Proving Temple's hypothesis for ¹A₁g, ³Eu and ¹Eu in He₄⁶⁺ (square, R = 0.8 bohr)

Two electrons move in the continuum around fixed nuclei: He(1), He(2), He(3) and He(4) go round a square of side R, where R = 0.8. In atomic units Ĥ = h₁ + h₂ + 1/r₁₂, with h = −∇²/2 − 2/r_He(1) − 2/r_He(2) − 2/r_He(3) − 2/r_He(4). Energies omit the nuclear repulsion, 4·4/0.8 + 2·4/1.1314 ≈ 27.071. The point group is D4h, with He(1) at (0.57, 0, 0), He(2) at (0, 0.57, 0), He(3) at (−0.57, 0, 0) and He(4) at (0, −0.57, 0). In each of the sectors ¹A₁g (totally symmetric), ³Eu (transforming like x) and ¹Eu, the levels are E₀ ≤ E₁ ≤ …, with each multiplet counted once. How much repulsion must a bound on E₁ keep for Temple's inequality to bound E₀?

Bounds are rounded outwards (lower ones and ρ down, upper ones up). Gaps and widths come from the printed numbers, and the gaps are rounded up.

For a normalized ψ of K symmetrized correlated Gaussians, λ = ⟨Ĥ⟩ is an upper bound and r = (Ĥ − λ)ψ is the residual. If λ < ρ ≤ E₁, then (Ĥ − E₀)(Ĥ − ρ) ≥ 0, which gives Temple's E₀ ≥ λ − ‖r‖²/(ρ − λ). Even with half its kinetic energy, h is certified to stay above −12.4. So with T the electrons' kinetic energy and any s > 0, Ĥ + c ≥ (T + s)/2 for c = 24.8 + s/2. Dividing the product by Ĥ + c discounts the residual's short wavelengths, and gives the weighted bound E₀ ≥ λ − μ(ρ + c)/(ρ − λ) for a certified μ ≥ 2⟨r|(T + s)⁻¹|r⟩. Both norms are rounded up far enough to cover the rounding of λ.

The states of h below −1.56 are counted by the eigenvalues above 1 of its Birman–Schwinger kernel. Expanding that in 2024 Sturmians, with a bound on the rest, shows that eigenvalue number 30 is at most 0.953, so there are only 29: 5×a₁g + 5×eu + 4×a₂u + 2×b₁g + 2×b₂g + 2×eg + b₂u + b₁u. Gaussian orbitals |i⟩ approximate those, and 2×a₁g + b₁g + b₂g + eg + eu more, marked °, allow for correlation. Bounds on their residuals prove h ≥ Σ eᵢ|i⟩⟨i| − 1.56(1 − P), where P projects on all 37. These are the main ones used below, with their radius about the centre of charge and their e:

orbital | √⟨r²⟩ | e
1a₁g | 0.651 | −10.034
1eu | 0.860 | −7.028
2a₁g | 1.5 | −4.222
3a₁g | 1.5 | −3.263
2eu | 1.9 | −3.156
4a₁g | 2.8 | −2.290
2b₁g | 2.5 | −2.241
3eu | 2.2 | −2.095
5eu | 3.4 | −1.813
6a₁g° | 1.9 | −1.154
6eu° | 1.8 | −0.443

Without repulsion a configuration has its bare energy, the sum of its e. A state with an electron outside P is only known to lie above −10.034 − 1.56 = −11.594, a ceiling on every bound from these orbitals. Bazley's projection restores part of the repulsion: by Cauchy–Schwarz, 1/r₁₂ is at least the operator that is (Q r₁₂ Q)⁻¹ on a set Q of configurations and 0 elsewhere, so that replacement lowers every level. A bound is set either by an eigenvalue of the matrix inside Q or by something left outside. Q starts from the lowest two configurations. Each later step adds the lowest one outside if that holds the bound down, and otherwise the one that gains most at that step. The first few give a certificate: with their bare energies D on a diagonal and a rounded matrix M ≥ Q r₁₂ Q, completing squares in D + M⁻¹ − x leaves as many negative ones as there are eigenvalues below x. That is done with the exact M⁻¹ and shown rounded, without terms under 0.0005, and rounding M and x can leave it a little below the table's row for the same configurations. The conclusions use each table's last row, and not these short certificates. Each table also shows how far below λ the two bounds on E₀ fall with that ρ, rounded up.

¹A₁g has 7·8/2 (a₁g⊗a₁g) + 6·7/2 (eu⊗eu) + 4·5/2 (a₂u⊗a₂u) + 3·4/2 (b₁g⊗b₁g) + 3·4/2 (b₂g⊗b₂g) + 3·4/2 (eg⊗eg) + 1·2/2 (b₂u⊗b₂u) + 1·2/2 (b₁u⊗b₁u) = 79 configurations. With K = 128 (100 s), λ = −18.62507047, ‖r‖² = 0.155, s = 5, c = 27.3 and μ = 2.47×10⁻⁶.

added to Q | its bare energy | ρ set by | ρ | ρ − λ | Temple gap | weighted gap
nothing |  | 1a₁g 2a₁g | −14.256 | 4.36907047 | 0.0355 | 0.00000738
(1a₁g)² | −10.034 − 10.034 = −20.068 | 1a₁g 2a₁g | −14.256 | 4.36907047 | 0.0355 | 0.00000738
1a₁g 2a₁g | −10.034 − 4.222 = −14.256 | (1eu)² | −14.056 | 4.56907047 | 0.0340 | 0.00000716
(1eu)² | −7.028 − 7.028 = −14.056 | Q's matrix | −13.562 | 5.06307047 | 0.0307 | 0.00000671
1a₁g 4a₁g | −10.034 − 2.290 = −12.324 | Q's matrix | −13.537 | 5.08807047 | 0.0305 | 0.00000669
1a₁g 6a₁g° | −10.034 − 1.154 = −11.188 | Q's matrix | −13.500 | 5.12507047 | 0.0303 | 0.00000666
1eu 2eu | −7.028 − 3.156 = −10.184 | Q's matrix | −13.482 | 5.14307047 | 0.0302 | 0.00000664
all 79 |  | Q's matrix | −13.440 | 5.18507047 | 0.0299 | 0.00000661

Dropping the repulsion already gives ρ > λ. For the first three, with x = −13.563:

rows of M | rows of M⁻¹, to four decimals | diagonal of D + M⁻¹ − x
0.846  −0.216  −0.229 | 1.2892  0.1579  0.2471 | −5.2158
−0.216  1.498  0.170 | 0.1579  0.6990  −0.0761 | 0.0060
−0.229  0.170  1.086 | 0.2471  −0.0761  0.9848 | 0.4918

The quadratic form is about −5.216(v₁ − 0.030v₂ − 0.047v₃)² + 0.504(v₃ − 0.136v₂)² + 0.0014v₂². Outside Q nothing is below 1a₁g 3a₁g at −13.297, so E₁ ≥ −13.563, against the table's −13.562.

³Eu has 7·6 (a₁g⊗eu) + 6·3 (eu⊗b₁g) + 6·3 (eu⊗b₂g) + 4·3 (a₂u⊗eg) + 3·1 (eg⊗b₂u) + 3·1 (eg⊗b₁u) = 96 configurations. With K = 128 (52 s), λ = −16.0936903, ‖r‖² = 0.438, s = 5, c = 27.3 and μ = 2.30×10⁻⁵.

added to Q | its bare energy | ρ set by | ρ | ρ − λ | Temple gap | weighted gap
nothing |  | 1a₁g 2eu | −13.190 | 2.9036903 | 0.151 | 0.0001118
1a₁g 1eu | −10.034 − 7.028 = −17.062 | 1a₁g 2eu | −13.190 | 2.9036903 | 0.151 | 0.0001118
1a₁g 2eu | −10.034 − 3.156 = −13.190 | Q's matrix | −12.660 | 3.4336903 | 0.128 | 0.0000981
1a₁g 5eu | −10.034 − 1.813 = −11.847 | Q's matrix | −12.645 | 3.4486903 | 0.128 | 0.0000978
1a₁g 6eu° | −10.034 − 0.443 = −10.477 | Q's matrix | −12.626 | 3.4676903 | 0.127 | 0.0000974
1eu 2a₁g | −7.028 − 4.222 = −11.250 | Q's matrix | −12.623 | 3.4706903 | 0.127 | 0.0000973
1eu 2b₁g | −7.028 − 2.241 = −9.269 | Q's matrix | −12.621 | 3.4726903 | 0.127 | 0.0000973
all 96 |  | Q's matrix | −12.606 | 3.4876903 | 0.126 | 0.0000970

Dropping the repulsion already gives ρ > λ. For the first three, with x = −12.645:

rows of M | rows of M⁻¹, to four decimals | diagonal of D + M⁻¹ − x
1.156  −0.177  −0.071 | 0.8807  0.0892  0.0322 | −3.5363
−0.177  1.920  −0.479 | 0.0892  0.5496  0.0824 | 0.0046
−0.071  −0.479  3.273 | 0.0322  0.0824  0.3183 | 1.1163

The quadratic form is about −3.536(v₁ − 0.025v₂ − 0.009v₃)² + 1.117(v₃ + 0.074v₂)² + 0.0007v₂². Outside Q nothing is below 1a₁g 3eu at −12.129, so E₁ ≥ −12.645.

¹Eu has 7·6 (a₁g⊗eu) + 6·3 (eu⊗b₁g) + 6·3 (eu⊗b₂g) + 4·3 (a₂u⊗eg) + 3·1 (eg⊗b₂u) + 3·1 (eg⊗b₁u) = 96 configurations. With K = 128 (47 s), λ = −15.577618, ‖r‖² = 0.357, s = 5, c = 27.3 and μ = 2.82×10⁻⁵.

added to Q | its bare energy | ρ set by | ρ | ρ − λ | Temple gap | weighted gap
nothing |  | 1a₁g 2eu | −13.190 | 2.387618 | 0.150 | 0.000167
1a₁g 1eu | −10.034 − 7.028 = −17.062 | 1a₁g 2eu | −13.190 | 2.387618 | 0.150 | 0.000167
1a₁g 2eu | −10.034 − 3.156 = −13.190 | Q's matrix | −12.644 | 2.933618 | 0.122 | 0.000141
1a₁g 5eu | −10.034 − 1.813 = −11.847 | Q's matrix | −12.626 | 2.951618 | 0.121 | 0.000141
1a₁g 6eu° | −10.034 − 0.443 = −10.477 | Q's matrix | −12.600 | 2.977618 | 0.120 | 0.000140
1eu 2a₁g | −7.028 − 4.222 = −11.250 | Q's matrix | −12.591 | 2.986618 | 0.120 | 0.000139
1eu 2b₁g | −7.028 − 2.241 = −9.269 | Q's matrix | −12.588 | 2.989618 | 0.120 | 0.000139
all 96 |  | Q's matrix | −12.567 | 3.010618 | 0.119 | 0.000139

Dropping the repulsion already gives ρ > λ. For the first three, with x = −12.627:

rows of M | rows of M⁻¹, to four decimals | diagonal of D + M⁻¹ − x
0.832  −0.219  −0.090 | 1.2498  0.1580  0.0578 | −3.1852
−0.219  1.910  −0.485 | 0.1580  0.5640  0.0880 | 0.0010
−0.090  −0.485  3.270 | 0.0578  0.0880  0.3205 | 1.1005

The quadratic form is about −3.185(v₁ − 0.050v₂ − 0.018v₃)² + 1.102(v₃ + 0.082v₂)² + 0.0014v₂². Outside Q nothing is below 1a₁g 3eu at −12.129, so E₁ ≥ −12.627, against the table's −12.626.

Below, E₀ is enclosed by λ and the smallest gap. Separate Ritz calculations bound E₁ from above. The width of E₀'s enclosure is given relative to the ionization energy (the ion's ground energy, from a separate trial function, less this level's upper bound: −10.033 + 18.625 = 8.592 for ¹A₁g, −10.033 + 16.093 = 6.060 for ³Eu, −10.033 + 15.577 = 5.544 for ¹Eu).

sector | leading configurations of E₀ → E₁ (uncertified) | E₀ | width | E₁ | E₁ − E₀
¹A₁g | (1a₁g)² (99%) → 1a₁g 2a₁g (96%) | [−18.62507708, −18.62507047] | 0.000077% | [−13.44, −13.387] | [5.185, 5.239]
³Eu | 1a₁g 1eu (over 99%) → 1a₁g 2eu (98%) | [−16.0937873, −16.0936903] | 0.0016% | [−12.606, −12.590] | [3.487, 3.504]
¹Eu | 1a₁g 1eu (98%) → 1a₁g 2eu (96%) | [−15.577757, −15.577618] | 0.0025% | [−12.567, −12.531] | [3.010, 3.047]

The second Ritz value of ψ's Gaussians, −13.345 in ¹A₁g, −12.518 in ³Eu and −12.475 in ¹Eu, is above E₁ and would be a false ρ. The lowest triplet is ³Eu, as the same methods give ³A₂u ≥ −14.403, ³A₁g ≥ −13.543, ³B₁g ≥ −13.507 and at least −13.102 in every other sector.